Exactly solvable pieces for the spin-1/2 Heisenberg model on the bilayer square lattice, J = (1, −1/2)

Spins 1/2 sit on the infinite bilayer square lattice. Its 2D cell has two sites (A1, A2), and A1(1,0) is A1 shifted by (1,0) cells. Each cell's five bonds form two symmetry classes:
class 1, J₁ = 1: A1–A1(1,0), A1–A1(0,1), A2–A2(1,0), A2–A2(0,1) (in a layer, making separate nets)
class 2, J₂ = −1/2: A1–A2 (rungs, making dimers)
H = Σ J Sᵢ·Sⱼ counts each bond once, with ħ = 1. Bound the ground-state energy per site, e.

Decimal bounds are rounded outwards (lower ones down, upper ones up). Gaps and percentages come from the printed numbers.

Let cₖ be the mean of ⟨S·S⟩ over class k. The classes have 2 and 1/2 bonds per site, so e = 2c₁ − (1/4)c₂. An operator inequality on a small piece, averaged over its symmetry copies, constrains c₁ and c₂ in any state. Minimizing e under such constraints gives a lower bound. A piece's sites are numbered as listed, and a sum of spins shares its letter with its quantum number.

Single bonds allow −3/4 ≤ c₁, c₂ ≤ 1/4, so e ≥ −25/16, with the optimum c = (−3/4, 1/4).

Stars.
(a) On the four-arm star {A1, A1(1,0), A1(−1,0), A1(0,1), A1(0,−1)}, K = S₂+S₃+S₄+S₅ and T = S₁+K give S₁·K = (1/2)T(T+1) − (1/2)K(K+1) − 3/8, with minimum −3/2 at (K, T) = (2, 3/2) (next −1 at (1, 1/2), then 0 at (0, 1/2)). Its four bonds of class 1 give 4c₁ ≥ −3/2, which the last optimum's −3 violates.
By c₂ ≤ 1/4 and (a), e = (1/4)(−c₂) + (1/2)(4c₁) ≥ −1/16 − 3/4 = −13/16, now at c = (−3/8, 1/4).

Complete multipartite pieces.
(b) On the square {A1, A1(1,1), A1(1,0), A1(0,1)} (opposite corners first), K = S₁+S₂, L = S₃+S₄ and T = K+L give K·L = (1/2)T(T+1) − (1/2)L(L+1) − (1/2)K(K+1), with minimum −2 at (K, L, T) = (1, 1, 0) (next −1 at (1, 1, 1)). Its four bonds of class 1 give 4c₁ ≥ −2, which the last optimum's −3/2 satisfies.
They gain nothing, as c = (−3/8, 1/4) still satisfies both inequalities kept for these pieces. The other is 2c₁ + 2c₂ ≥ −2, from equal weights on the square {A1, A2(1,0), A2, A1(1,0)} (opposite corners first).

Trial states give upper bounds.
Put the whole cell up, reversing with each step along the first or second axis. Then 4 of 4 and 0 of 1 bonds are antiparallel, so c = (−1/4, 1/4) and e ≤ −9/16 = −0.5625.
On each antiparallel bond, with i up and j down, now apply exp(−2iθ SˣᵢSʸⱼ), and write s = sin θ, u = cos θ. These gates commute, and a partner of spin S shortens a site's mean spin by u^(2S). Summing 2S over a site's partners gives m = 4. With g = uᵐ⁻¹, a gated bond's ⟨S·S⟩ is multiplied by gᵢgⱼ + s(gᵢ + gⱼ), and any other's by u^(2S) for each partner that its ends don't share:
  c₁ = −(1/4)u⁶ − (1/2)su³
  c₂ = (1/4)u⁸
At s = 0.24, c ≈ (−0.3190, 0.1972) and e ≤ −0.6873.
Or isolate the squares {A1, A1(1,1), A1(1,0), A1(0,1)} and {A2, A2(1,1), A2(1,0), A2(0,1)}, repeated by (2,0) and (0,2). Rotation-averaged ground states make all other bonds vanish. On {A1, A1(1,1), A1(1,0), A1(0,1)}, the levels are those of (b). So e ≤ (−2 × 2)/8 = −1/2 = −0.5.

Each row keeps the pieces above it, except in the last column. Gaps run from the exact fractions above to the −0.6873 of the gated state, relative to its magnitude.
pieces added | inequalities kept for these pieces (the strongest for each left side) | e ≥ | gap | e ≥ from these and single bonds
single bonds | 4 | −1.5625 | 127% | −1.5625
stars | 5 | −0.8125 | 18% | −0.8125
complete multipartite pieces | 2 | −0.8125 | 18% | −1.0625
The last column also rests on:
  for complete multipartite pieces, e = (1/4)(−c₂) + (1/2)(4c₁) ≥ −1/16 − 1 = −17/16
Of the inequalities kept in all rows together, four aren't printed above, as no bound in the table needs them.

So −0.8125 ≤ e ≤ −0.6873. The gated state leaves slack 0.0528 in c₂ ≤ 1/4 and 0.2240 in (a). Multiplied by 1/4 and 1/2, that is 11% and 89% of the gap of 0.1252. With e ≤ −0.6873, single bonds and the lettered inequalities force −0.375 ≤ c₁ ≤ −0.312; c₂ ≥ −0.251. Separable pairs have c₁ ≥ −1/4, so there are entangled bonds in class 1.